Enclosing the natural occupation numbers of divinyl ether

Divinyl ether, C₄H₆O, is the planar all-trans zigzag CH₂–CH–O–CH–CH₂, numbered 1 to 5 in that order. Its chain bonds lie in the yz plane at ±30° to +y, with the even atoms towards +z, and all its angles are 120°. Its bonds, and their symmetric copies, are C1–C2 = 1.34, C2–O3 = 1.36 and C–H = 1.09 Å. Ĥ is the Coulomb Hamiltonian of 6 π electrons (32 more are frozen) in 5 orbitals: π₁² π₂² π₃² of Hartree–Fock (RHF) in cc-pVDZ, and the 2 virtual π combinations closest to the STO-3G space. Its rounded integrals define a finite-basis problem, not the continuum one. Energies are in mEh, with totals counted from E(RHF) = −229.778 Eh. The Fock levels are π₁ −621 (70% on O3), π₂ −390, π₃ −320 (28% each on C1 and C5), π₄ 271 and π₅ 316 (26% each on C2 and C4). Percentages are uncertified weights of orbitals on atoms and, below, of vectors in excitations i → a of the RHF determinant (only the largest are listed).

ψ is the lowest of 28 ¹A₁ states (in C₂v), and n₁ ≥ … ≥ n₅ are the eigenvalues of its spin-summed one-electron density matrix. Given sharp floors L under its energy and β under the next level, bound them from the energies E and occupations of trial states φ: the normalized Møller–Plesset wavefunctions through a given order. Bounds are rounded outwards. Widths are taken from the printed bounds; other table entries, intermediate steps and diagnostics use unrounded values.

As an exception, sums of occupations come from their rounded bounds. The margin (±) from Weyl's inequality is rounded up.

The second ¹A₁ level (22% π₃² → π₄²), rounded down, is β = 354. A verified Cholesky factorization of Ĥ − β plus a rank-one term proves that only ψ lies below it (this step needs the whole matrix, and is not timed below). A converged Temple bound gives L ≈ −51.757. By Eckart, the angle between φ and ψ has sin²θ ≤ (E − L)/(β − L). Half of any orbital's occupation is a probability, sin²α, and no measurement separates two states by more than their angle, so α moves by at most θ. By min–max this holds for each n_k.

Order 2 lies 2.2253 above L, so θ ≤ arcsin √(2.2253/405.757) ≈ 0.07413. Its n₄ = 0.0469 has α = 0.1538, so ψ's lies between 2 sin²(0.1538 − θ) and 2 sin²(0.1538 + θ), in [0.012, 0.103]. Its n₃ = 1.9553 has α = 1.4207, so ψ's lies between 2 sin²(1.4207 − θ) and 2 sin²(1.4207 + θ), in [1.901, 1.989]. Weyl's inequality with the trace distance gives only n₄ = 0.0469 ± 0.149, which does not even prove it positive. The last column divides by the uncertified true n₄ = 0.0723.
φ | dimension | ms to find φ | E − L | θ ≤ | true θ (uncertified) | n₃ of φ | of ψ | n₄ of φ | of ψ | width/n₄
RHF | 1 | <0.1 | 51.8 | 0.366 | 0.26 | 2 | [1.744, 2] | 0 | [0, 0.256] | 3.5
order 1 | 16 | 0.4 | 10.5 | 0.162 | 0.12 | 1.9787 | [1.863, 2] | 0.0224 | [0, 0.140] | 1.9
order 2 | 28 | 0.5 | 2.23 | 0.0742 | 0.055 | 1.9553 | [1.901, 1.989] | 0.0469 | [0.012, 0.103] | 1.3
order 3 | 28 | 0.5 | 0.482 | 0.0345 | 0.025 | 1.9418 | [1.916, 1.963] | 0.0610 | [0.039, 0.087] | 0.66
order 4 | 28 | 0.6 | 0.103 | 0.0160 | 0.011 | 1.9353 | [1.923, 1.947] | 0.0677 | [0.056, 0.080] | 0.33
order 6 | 28 | 0.7 | 0.00417 | 0.00321 | 0.0019 | 1.9312 | [1.9288, 1.9336] | 0.0718 | [0.0694, 0.0743] | 0.068
order 8 | 28 | 0.8 | 0.000122 | 0.000549 | 0.00030 | 1.9306 | [1.93021, 1.93103] | 0.0723 | [0.07192, 0.07275] | 0.011

With order 8's θ ≤ 0.000549:
occupation | φ's natural orbital | in φ | α | in ψ
n₁ | 92% π₁ | 1.99821 | 1.54091 | [1.99814, 1.99828]
n₂ | 100% π₂ | 1.93586 | 1.39074 | [1.93547, 1.93625]
n₃ | 92% π₃ | 1.93062 | 1.38345 | [1.93021, 1.93103]
n₄ | 100% π₄ | 0.07233 | 0.19134 | [0.07192, 0.07275]
n₅ | 100% π₅ | 0.06297 | 0.17839 | [0.06258, 0.06336]

The weak occupations, from n₄ on, add up to [0.1345, 0.1362], while 6 less the others gives [0.1344, 0.1362]. Between 0.02 and 1.98, a common rule for choosing active orbitals, lie n₂ to n₅, and provably no others. Lowering L by 0.1 would widen n₄ to [0.061, 0.085], by 1 to [0.039, 0.114] and by 10 to [0.002, 0.232].

Varying C2–O3, with new orbitals, order 8 gives:
C2–O3 | E − L | β − L | θ ≤ | n₃ of φ | of ψ | n₄ of φ | of ψ
1.20 Å | 0.000107 | 389 | 0.000525 | 1.9365 (π₃) | [1.93612, 1.93687] | 0.0697 (π₄) | [0.06936, 0.07014]
1.36 Å | 0.000122 | 406 | 0.000549 | 1.9306 (π₃) | [1.93021, 1.93103] | 0.0723 (π₄) | [0.07192, 0.07275]
1.50 Å | 0.000131 | 416 | 0.000561 | 1.9276 (π₃) | [1.92718, 1.92803] | 0.0738 (π₄) | [0.07339, 0.07425]
1.60 Å | 0.000134 | 420 | 0.000565 | 1.9264 (π₃) | [1.92592, 1.92678] | 0.0745 (π₄) | [0.07404, 0.07491]

So n₄ rises at each step up to 1.50 Å.